Order of two Bloch levels at Z in an orthorhombic lattice with space group Pnnm

A particle in the infinite continuum has H = −∇² + V, with

V = −0.6 C₁ − 0.4 C₂ + 0.6 C₃ + 0.5 C₄
C₁ = cos x cos z
C₂ = cos 2z
C₃ = cos x cos y
C₄ = sin x sin y cos z

The coordinates are the phases bᵢ·r of the cell's reciprocal basis, so ∇² = ∂x² + 1.5∂y² + 0.5∂z², with energies in units of ħ²b₁²/2m. Reciprocal vectors G = (h, j, l) have integer entries, and |G|² = h² + 1.5j² + 0.5l².

At Bloch vector k = (0, 0, 1/2), sector A is even under (x, y, z) → (x + π, −y + π, −z + π), and odd under (−x + π, y + π, −z + π). Sector B is even under (−x, −y, −z) and (x, y, −z). Bound their lowest levels, E_A and E_B, and Δ = E_B − E_A.

Bounds are rounded outwards (lower ones down, upper ones up), and each term in a sum's upper bound is rounded up. Percentages, and bounds on Δ for this V, come from the printed numbers.

Term by term V ≥ −(0.6×1 + 0.4×1 + 0.6×1 + 0.5×1) = −2.1, and subdividing the cell proves V ≥ v = −1.61.

Sector A has symmetrized waves of kinetic energy 1.125, 1.625, 2.125, …, of which eleven are needed.

function | kinetic energy t | mean square
f₁ = sin x cos(z/2) − sin x sin(z/2) | 1.125 | 1/2
f₂ = sin y cos(z/2) + sin y sin(z/2) | 1.625 | 1/2
f₃ = sin x cos(3z/2) + sin x sin(3z/2) | 2.125 | 1/2
f₄ = sin y cos(3z/2) − sin y sin(3z/2) | 2.625 | 1/2
f₅ = sin 2x cos(z/2) + sin 2x sin(z/2) | 4.125 | 1/2
f₆ = sin x cos(5z/2) − sin x sin(5z/2) | 4.125 | 1/2
f₇ = sin 2x cos(3z/2) − sin 2x sin(3z/2) | 5.125 | 1/2
f₈ = sin(2x + y) sin(z/2) − sin(2x − y) cos(z/2) | 5.625 | 1/2
f₉ = sin(2x + y) cos(z/2) − sin(2x − y) sin(z/2) | 5.625 | 1/2
f₁₀ = sin(2x + y) sin(3z/2) + sin(2x − y) cos(3z/2) | 6.625 | 1/2
f₁₁ = sin(2x + y) cos(3z/2) + sin(2x − y) sin(3z/2) | 6.625 | 1/2

C₁f₁ = (1/4) f₅ + (1/4) f₇
C₂f₁ = (1/2) f₃ + (1/2) f₆
C₃f₁ = −(1/4) f₈ + (1/4) f₉
C₄f₁ = (1/4) f₂ + (1/4) f₄ − (1/8) f₈ − (1/8) f₉ + (1/8) f₁₀ − (1/8) f₁₁
Vf₁ = 0.125 f₂ − 0.2 f₃ + 0.125 f₄ − 0.15 f₅ − 0.2 f₆ − 0.15 f₇ − 0.2125 f₈ + 0.0875 f₉ + 0.0625 f₁₀ − 0.0625 f₁₁

So f₁ has energy θ = 1.125, and squared couplings (after normalization) w₂ = 0.125² = 0.015625, w₃ = 0.2² = 0.04, w₄ = 0.125² = 0.015625, w₅ = 0.15² = 0.0225, w₆ = 0.2² = 0.04, w₇ = 0.15² = 0.0225, w₈ = 0.2125² = 289/6400, w₉ = 0.0875² = 49/6400, w₁₀ = 0.0625² = 1/256 and w₁₁ = 0.0625² = 1/256. Orthogonal to f₁, H ≥ t + v ≥ 1.625 − 1.61 = 0.015. By the Schur complement, any E below 0.015 with Σ w/(t + v − E) ≤ θ − E is a lower bound. At E = −0.01 the sum is 0.015625/0.025 + 0.04/0.525 + 0.015625/1.025 + 0.0625/2.525 + 0.0225/3.525 + 0.0528125/4.025 + 0.0078125/5.025 ≤ 0.625 + 0.077 + 0.016 + 0.025 + 0.007 + 0.014 + 0.002 = 0.766, and θ − E = 1.135, so E_A ≥ −0.01. Temple's inequality gives nothing from f₁, since 0.015, the bound on the sector's second level, doesn't exceed θ. V averages 0 in f₃, so f₁ + u f₃ has energy (1.125 − 0.4 u + 2.125 u²)/(1 + u²), and u = 0.19 gives E_A ≤ 1.09.

Sector B starts at t = 0.125, 1.125, 1.125, …, of which nine are needed.

function | t | mean square
g₁ = cos(z/2) | 0.125 | 1/2
g₂ = cos x cos(z/2) | 1.125 | 1/4
g₃ = cos(3z/2) | 1.125 | 1/2
g₄ = cos x cos(3z/2) | 2.125 | 1/4
g₅ = cos(x + y) cos(z/2) | 2.625 | 1/4
g₆ = cos(x − y) cos(z/2) | 2.625 | 1/4
g₇ = cos(5z/2) | 3.125 | 1/2
g₈ = cos(x + y) cos(3z/2) | 3.625 | 1/4
g₉ = cos(x − y) cos(3z/2) | 3.625 | 1/4

C₁g₁ = (1/2) g₂ + (1/2) g₄
C₂g₁ = (1/2) g₃ + (1/2) g₇
C₃g₁ = (1/2) g₅ + (1/2) g₆
C₄g₁ = −(1/4) g₅ + (1/4) g₆ − (1/4) g₈ + (1/4) g₉
Vg₁ = −0.3 g₂ − 0.2 g₃ − 0.3 g₄ + 0.175 g₅ + 0.425 g₆ − 0.2 g₇ − 0.125 g₈ + 0.125 g₉

Here θ = 0.125, and w₂ = 0.3²/2 = 0.045, w₃ = 0.2² = 0.04, w₄ = 0.3²/2 = 0.045, w₅ = 0.175²/2 = 0.0153125, w₆ = 0.425²/2 = 0.0903125, w₇ = 0.2² = 0.04, w₈ = 0.125²/2 = 0.0078125 and w₉ = 0.125²/2 = 0.0078125. E must stay below 1.125 − 1.61 = −0.485. At E = −0.63 the sum is 0.085/0.145 + 0.045/1.145 + 0.105625/1.645 + 0.04/2.145 + 0.015625/2.645 ≤ 0.587 + 0.040 + 0.065 + 0.019 + 0.006 = 0.717, and θ − E = 0.755, so E_B ≥ −0.63. Temple fails, as −0.485 ≤ θ. V averages 0 in g₂, so g₁ + u g₂ has energy (0.125 − 0.3 u + 0.5625 u²)/(1 + 0.5 u²), and u = 0.29 gives E_B ≤ 0.09.

So far −1.72 ≤ Δ ≤ 0.1, which leaves the order open. Now let P project on a sector's n functions of least kinetic energy, listed above or not. Ritz's upper bound ignores the rest. Schur's lower bound keeps the couplings to them, but lowers V to −1.61 among them. Aronszajn's lowers W = V + 1.61 ≥ 0 to WP(PWP)⁻¹PW, and also bounds the second level, which Temple's inequality needs.

sector | n | Ritz (upper) | Schur | Aronszajn | Temple | (upper − best lower)/splitting | time
A | 1 | 1.13 | −0.01 | 0.01 | no bound | 107% | 4 ms
A | 3 | 1.05 | 0.78 | 0.82 | no bound | 22% | 4 ms
A | 8 | 1.024 | 0.945 | 0.951 | 0.672 | 6.9% | 5 ms
A | 19 | 0.9803 | 0.9771 | 0.9772 | 0.9514 | 0.29% | 6 ms
A | 44 | 0.977925 | 0.977848 | 0.977850 | 0.976506 | 0.0071% | 10 ms
A | 99 | 0.97785903 | 0.97785885 | 0.97785885 | 0.97785295 | 1.7×10⁻⁵% | 23 ms
B | 1 | 0.13 | −0.63 | −0.57 | no bound | 67% | 4 ms
B | 3 | 0.03 | −0.21 | −0.17 | no bound | 19% | 3 ms
B | 8 | −0.044 | −0.095 | −0.091 | −0.160 | 4.5% | 4 ms
B | 19 | −0.0722 | −0.0742 | −0.0741 | −0.0837 | 0.18% | 5 ms
B | 44 | −0.073717 | −0.073773 | −0.073771 | −0.074294 | 0.0051% | 9 ms
B | 99 | −0.07376517 | −0.07376535 | −0.07376535 | −0.07376855 | 1.7×10⁻⁵% | 23 ms

Hence −1.05162438 ≤ Δ ≤ −1.05162402, and B is lower. Among all the levels at this k (uncertified), E_A is shared by bands 5 and 6 and E_B is shared by bands 1 and 2.

First-order perturbation theory gives Δ = −1. Second order gives 1.125 − 0.015625/0.5 − 0.04/1 − 0.015625/1.5 − 0.0625/3 − 0.0225/4 − 0.0528125/4.5 − 0.0078125/5.5 ≈ 1.0037 for A, which is provably too high, by about 2.5% of |Δ|. For B it gives 0.125 − 0.085/1 − 0.045/2 − 0.105625/2.5 − 0.04/3 − 0.015625/3.5 ≈ −0.0425, which is provably too high, by about 3.0% of |Δ|.

With λV in place of V, the two unrounded second-order sums predict Δ ≈ −1 − 0.04627 λ².

λ | predicted | certified Δ
−1 | −1.05 | [−1.05, −1.04]
0.25 | −1.00 | [−1.01, −1.00]
0.5 | −1.01 | [−1.02, −1.01]
1 | −1.05 | [−1.06, −1.05]
2 | −1.19 | [−1.20, −1.19]
4 | −1.74 | [−1.58, −1.57]